Three lower bounds compared for a linear-plus-quadratic potential on the line

(a) A particle on the line has H = −d²/dx² + V with V = x²/4 + 2|x| (ħ²/2m = 1). E₀ is its lowest energy among odd states. Bound E₀ by a solvable potential, by a factorization and by Temple's inequality.
(b) As in (a), with V = x²/4 + 4|x|.

Bounds are rounded outwards (lower ones down, upper ones up), and energy variances are rounded up. Gaps, percentages and ratios of misses come from the rounded numbers as printed.

(a) Writing ψ = xf(|x|) makes f a radial function in 3 dimensions, with ∇²f = f″ + 2f′/x and weight x². Below, x stands for |x|.

The Coulomb potential V₀ = −2/x has levels eₙ = −1/(n + 1)². Since
  x(V − V₀ − 21/5) = x³/4 + 2x² − 21x/5 + 2 = (x − 1)²(x/4 + 79/80) + (121/80)(x − 9/11)² ≥ 0
min–max gives E₀ ≥ −1 + 21/5 = 16/5.

For real W(x), integrating ‖f′ + Wf‖² by parts gives H = A†A + U, with A = d/dx + W and U = V + div W − W², where div W = W′ + 2W/x (it is enough to treat f that vanish near x = 0). As A†A ≥ 0, E₀ ≥ inf U, and a number lies under U if the difference can be written with no negative term. With W = bx + a, U = (1/4 − b²)x² + (2 − 2ab)x + 3b − a² + 2a/x, and inf U is largest near a = 0.606 and b = 0.500. For W = x/2 + 1/2,
  div W = 3/2 + 1/x and W² = x²/4 + x/2 + 1/4
  U = 3x/2 + 5/4 + 1/x
  x(U − 11/3) = 3x²/2 − 29x/12 + 1 = (3/2)(x − 29/36)² + 23/864 ≥ 0
so E₀ ≥ 11/3 > 3.666.

Let E₁ be the next level in this sector. The Coulomb potential V₀ = −6/x has levels eₙ = −9/(n + 1)². Since
  x(V − V₀ − 15/2) = x³/4 + 2x² − 15x/2 + 6 = (x − 3/2)²(x/4 + 85/32) + (3/32)(x − 1/2)² ≥ 0
min–max gives E₁ ≥ −9/4 + 15/2 = 21/4. If E₁ ≥ ρ, then (H − E₀)(H − ρ) ≥ 0, so a state of mean energy η < ρ and variance σ² gives Temple's bounds η − σ²/(ρ − η) ≤ E₀ ≤ η.

For f = (1 + 3x)φ with φ = e^(−2x), (H − 4)f = (3x³/4 + 25x²/4 − 22x + 16 − 2/x)φ. Averaging over the normalized φ², ⟨xⁿ⁺¹⟩/⟨xⁿ⟩ = (n + 3)/4, so ⟨1/x²⟩ = 8, ⟨1/x⟩ = 2, ⟨x⟩ = 3/4, ⟨x²⟩ = 3/4, ⟨x³⟩ = 15/16, ⟨x⁴⟩ = 45/32, ⟨x⁵⟩ = 315/128 and ⟨x⁶⟩ = 315/64. Then
  ‖f‖² = ⟨9x² + 6x + 1⟩ = 27/4 + 9/2 + 1 = 49/4
  (f, (H − 4)f) = ⟨9x⁴/4 + 39x³/2 − 239x²/4 + 26x + 10 − 2/x⟩ = 405/128 + 585/32 − 717/16 + 39/2 + 10 − 4 = 273/128
  ‖(H − 4)f‖² = ⟨9x⁶/16 + 75x⁵/8 + 97x⁴/16 − 251x³ + 681x² − 729x + 344 − 64/x + 4/x²⟩ = 2835/1024 + 23625/1024 + 4365/512 − 3765/16 + 2043/4 − 2187/4 + 344 − 128 + 32 = 5659/512
so η = 4 + (273/128)/(49/4) = 935/224 and σ² = (5659/512)/(49/4) − (39/224)² < 0.872. Thus E₀ ≥ 935/224 − 0.872/(21/4 − 935/224) > 3.363.

So 3.666 ≤ E₀ ≤ 4.175, a gap of 12% of the height above the bottom of the well. Numerically (uncertified) E₀ ≈ 4.1248. On the same scale the lower bounds 3.200, 3.666 and 3.363 miss it by 22%, 11% and 18%, and the upper by 1.2%. Here the factorization comes 0.7618/0.4588 ≈ 1.7 times closer than Temple's inequality.

(b) The Coulomb potential V₀ = −2/x has levels eₙ = −1/(n + 1)². Since
  x(V − V₀ − 17/3) = x³/4 + 4x² − 17x/3 + 2 = (x − 2/3)²(x/4 + 13/3) + 2/27 ≥ 0
min–max gives E₀ ≥ −1 + 17/3 = 14/3.

With W = bx + a, U = (1/4 − b²)x² + (4 − 2ab)x + 3b − a² + 2a/x, and inf U is largest near a = 0.913 and b = 0.500. For W = x/2 + 1,
  div W = 3/2 + 2/x and W² = x²/4 + x + 1
  U = 3x + 1/2 + 2/x
  x(U − 43/8) = 3x² − 39x/8 + 2 = 3(x − 13/16)² + 5/256 ≥ 0
so E₀ ≥ 43/8 > 5.37.

The Coulomb potential V₀ = −6/x has levels eₙ = −9/(n + 1)². Since
  x(V − V₀ − 81/8) = x³/4 + 4x² − 81x/8 + 6 = (x − 1)²(x/4 + 1/2) + 4(x − 75/64)² + 7/1024 ≥ 0
min–max gives E₁ ≥ −9/4 + 81/8 = 63/8.

For f = (1 + 2x)φ with φ = e^(−2x), (H − 6)f = (x³/2 + 33x²/4 − 16x + 6)φ. Averaging over the normalized φ², ⟨xⁿ⁺¹⟩/⟨xⁿ⟩ = (n + 3)/4, so ⟨x⟩ = 3/4, ⟨x²⟩ = 3/4, ⟨x³⟩ = 15/16, ⟨x⁴⟩ = 45/32, ⟨x⁵⟩ = 315/128 and ⟨x⁶⟩ = 315/64. Then
  ‖f‖² = ⟨4x² + 4x + 1⟩ = 3 + 3 + 1 = 7
  (f, (H − 6)f) = ⟨x⁴ + 17x³ − 95x²/4 − 4x + 6⟩ = 45/32 + 255/16 − 285/16 − 3 + 6 = 81/32
  ‖(H − 6)f‖² = ⟨x⁶/4 + 33x⁵/4 + 833x⁴/16 − 258x³ + 355x² − 192x + 36⟩ = 315/256 + 10395/512 + 37485/512 − 1935/8 + 1065/4 − 144 + 36 = 2847/256
so η = 6 + (81/32)/7 = 1425/224 and σ² = (2847/256)/7 − (81/224)² < 1.46. Thus E₀ ≥ 1425/224 − 1.46/(63/8 − 1425/224) > 5.39.

So 5.39 ≤ E₀ ≤ 6.37, a gap of 16% of the height above the bottom of the well. Numerically (uncertified) E₀ ≈ 6.168. On the same scale the lower bounds 4.66, 5.37 and 5.39 miss it by 24%, 13% and 13%, and the upper by 3.3%.